Weighted clusters for the spin-1 Heisenberg model on a modulated star lattice, J = (1, 0.5, 0.8, 0.6)

Spins 1 sit on an infinite star lattice with a periodic pattern of couplings. Its 2D cell has six sites (A1 to A4, B1, B2), and A4(−1,0) is A4 shifted by (−1,0) cells. Each cell's nine bonds form four symmetry classes:
class 1, J₁ = 1: A1–A3, A2–A4 (making dimers)
class 2, J₂ = 0.5: A1–B1, A2–B2, A3–B1, A4–B2 (making three-site paths)
class 3, J₃ = 0.8: A1–A2, A3–A4(−1,0) (making dimers)
class 4, J₄ = 0.6: B1–B2(0,−1) (making dimers)
H = Σ J Sᵢ·Sⱼ counts each bond once, with ħ = 1. Bound the ground-state energy per site, e.

Bounds are rounded outwards (lower ones down, upper ones up). Gaps and percentages come from the printed numbers.

Let c₁, c₂, c₃, c₄ be the means of ⟨S·S⟩ over each class. Then e = (1/3)c₁ + (1/3)c₂ + (4/15)c₃ + 0.1 c₄. Adding angular momenta shows c₁ + c₃ ≥ −3 on a two-arm star (A1, A2, A3), c₂ + c₄ ≥ −3 on a two-arm star (B1, A1, B2(0,−1)), c₁ + c₂ + c₃ ≥ −4 on a three-arm star (A1, A2, A3, B1) and c₁ + 2c₂ ≥ −3 on a triangle (A1, A3, B1). Multiplying by 1/6, 0.1, 0.1 and 1/15 and summing gives e ≥ −1.4000.

Any state bounds e from above. These repeat a unit along the given cell vectors, perhaps with commuting or disjoint gates on top, so that interval arithmetic can evaluate them on the infinite lattice.
optimized unit | repeated by | e ≤
six unentangled spins | (1,0) (0,1) | −0.7416
six spins with 9 commuting gates exp(−iθSᶻSᶻ), one a bond, in local axes | (1,0) (0,1) | −0.9589
two 9-site and one 6-site cluster | (2,2) (1,−1) | −0.9694
two 9-site and one 6-site cluster joined by five 3-site and two 2-site gates | (2,2) (1,−1) | −1.0420

For Anderson's cluster bound, spread one cell's total couplings, 2 for c₁, 2 for c₂, 1.6 for c₃ and 0.6 for c₄, over the matching terms in a cluster, to make an operator W. Averaged over its symmetry copies, ⟨W⟩ = 6e in the ground state, so e ≥ λ/6 for its lowest eigenvalue λ. The weights can be tuned, and other terms added with weights that cancel over equivalent places, since neither changes that average. These are five of 32 clusters tried with tuned weights, each the best trade-off of bound and simplicity in its size range, except IV, picked as a weaker contrast:
I, B1 with its three neighbours and two further sites: B1, B2(0,−1), A1, A3, A2, A4(−1,0)
II, A1 with its three neighbours and three further sites: A1, B1, A3, A2, B2(0,−1), A4, A4(−1,0)
III, A1 with its three neighbours and four further sites: A1, B1, A3, A2, A4, B2, B2(0,−1), A4(−1,0)
IV, a class-4 bond with its four neighbours and two further sites: B1, B2(0,−1), A3, A1, A2(0,−1), A4(0,−1), A2, A1(0,−1)
V, a class-3 bond with its four neighbours and four further sites: A1, A2, B1, B2, A3, A4, A3(1,0), A4(−1,0), B1(0,1), B2(0,−1)

The table has certified lower bounds on e, with the number of free weights in brackets. The gap is from a row's best bound to the best trial state's energy, relative to that energy's magnitude, 1.0420.
cluster | sites | bonds by class | equal weights | tuned weights | added pair terms | added four-site terms | gap | seconds
I | 6 | 1+2+2+1 | −1.1383 | none free | none free | none free | 9.2% | <0.1
II | 7 | 2+2+2+1 | −1.1657 | −1.1116 (3) | −1.1107 (16) | −1.1103 (36) | 6.6% | 0.7
III | 8 | 2+4+2+1 | −1.1396 | −1.1022 (5) | −1.0983 (24) | −1.0946 (62) | 5.0% | 7
IV | 8 | 2+4+2+1 | −1.1512 | −1.1348 (1) | −1.1327 (6) | −1.1326 (16) | 8.7% | 1
V | 10 | 2+4+3+2 | −1.1115 | −1.0995 (2) | −1.0960 (12) | not run | 5.2% | 28
On III, tuned weights close 38% of the gap from −1.1396, added pair terms 4.0% and added four-site terms 3.8%. The 7 sites of II beat the 8 of IV by 0.0223.

Number the sites of III from 1 to 8. Each row's terms share its weight evenly.
for | terms | equal weight | mean in a ground state of that W | tuned weight
c₁ | 1–3 | 1 | −1.294 | 1.369
c₁ | 4–5 | 1 | −1.350 | 0.631
c₂ | 1–2 | 0.5 | −0.283 | 0.807
c₂ | 2–3 | 0.5 | −0.141 | 0.752
c₂ | 4–6 | 0.5 | 0.057 | 0.279
c₂ | 5–6 | 0.5 | −1.056 | 0.162
c₃ | 1–4 | 0.8 | −1.327 | 1.101
c₃ | 3–8 | 0.8 | −1.565 | 0.499
c₄ | 2–7 | 0.6 | −1.948 | 0.6
Equal weights let c₂ be −1.056 on 5–6 but 0.057 on the equivalent 4–6. Tuning gives these two terms the weights 0.16 and 0.28, and both means become −0.255 in a mixture of the tuned W's lowest states. For total Sᶻ = 0, 1, 2, 3, 4, W's lowest levels are −6.6135, −6.6135, −6.6135, −6.0945, −4.9299, and no other sector goes below the least of them. With these rounded weights, interval Cholesky factorization proves W ≥ −6.6136, so e ≥ −1.1023. The table's −1.1022 comes from a separate certificate, with the weights tuned to seven decimals.

That optimum still tells apart operators that the lattice makes equivalent. Added terms equalize the set below, the best of up to four tried, using three of the 19 further free weights.
added terms | mean beforehand | weight
(S·S)² on 1–2 | 1.425 | 0.05
(S·S)² on 2–3 | 1.406 | −0.029
(S·S)² on 4–6 | 1.387 | 0.064
(S·S)² on 5–6 | 1.215 | −0.085
The nine earlier weights are now 1.327, 0.673, 0.779, 0.681, 0.371, 0.169, 1.115, 0.485, 0.6. With this rounding, W ≥ −6.6021, so e ≥ −1.1004, a gain of 0.0019. The table's −1.0983 comes from a separate certificate, with all 24 free weights tuned to seven decimals.

The best lower bound is the table's entry for III with added four-site terms, whose certificate isn't printed. So −1.0946 ≤ e ≤ −1.0420, which is 0.3004 to 0.3530 below the unentangled state's −0.7416. Diagonalizing 12 sites with periods (1,1) (1,−1) gives an uncertified −1.0881.
uncertified mean | optimum of cluster III | best trial state | difference × coefficient in e
c₁ | −1.4099 | −1.4270 | −0.0057
c₂ | −0.2049 | −0.1045 | 0.0335
c₃ | −1.3581 | −1.2651 | 0.0248
c₄ | −1.9411 | −1.9425 | −0.0001
The last column adds up to 0.0525, which differs from cluster III's gap of 0.0526 owing to rounding.

Retuning cluster III, without added terms, at other values of J₄ gives these bounds, beside its uncertified means:
J₄ | e ≥ | c₁ | c₂ | c₃ | c₄
0 | −0.9241 | −1.27 | −0.43 | −1.34 | −0.32
0.2 | −0.9770 | −1.33 | −0.32 | −1.36 | −1.82
0.4 | −1.0389 | −1.36 | −0.28 | −1.37 | −1.88
0.8 | −1.1662 | −1.39 | −0.23 | −1.37 | −1.93
1 | −1.2306 | −1.41 | −0.22 | −1.37 | −1.94
1.4 | −1.3603 | −1.42 | −0.19 | −1.37 | −1.95
Used as a trial state at another J₄, the original ground state has energy e + ((1/6)c₄)(J₄ − 0.6), which can't be below that row's bound. Since e ≤ −1.0420, J₄ = 0 gives c₄ ≤ (−0.9241 + 1.0420)/(−0.1) ≤ −1.179.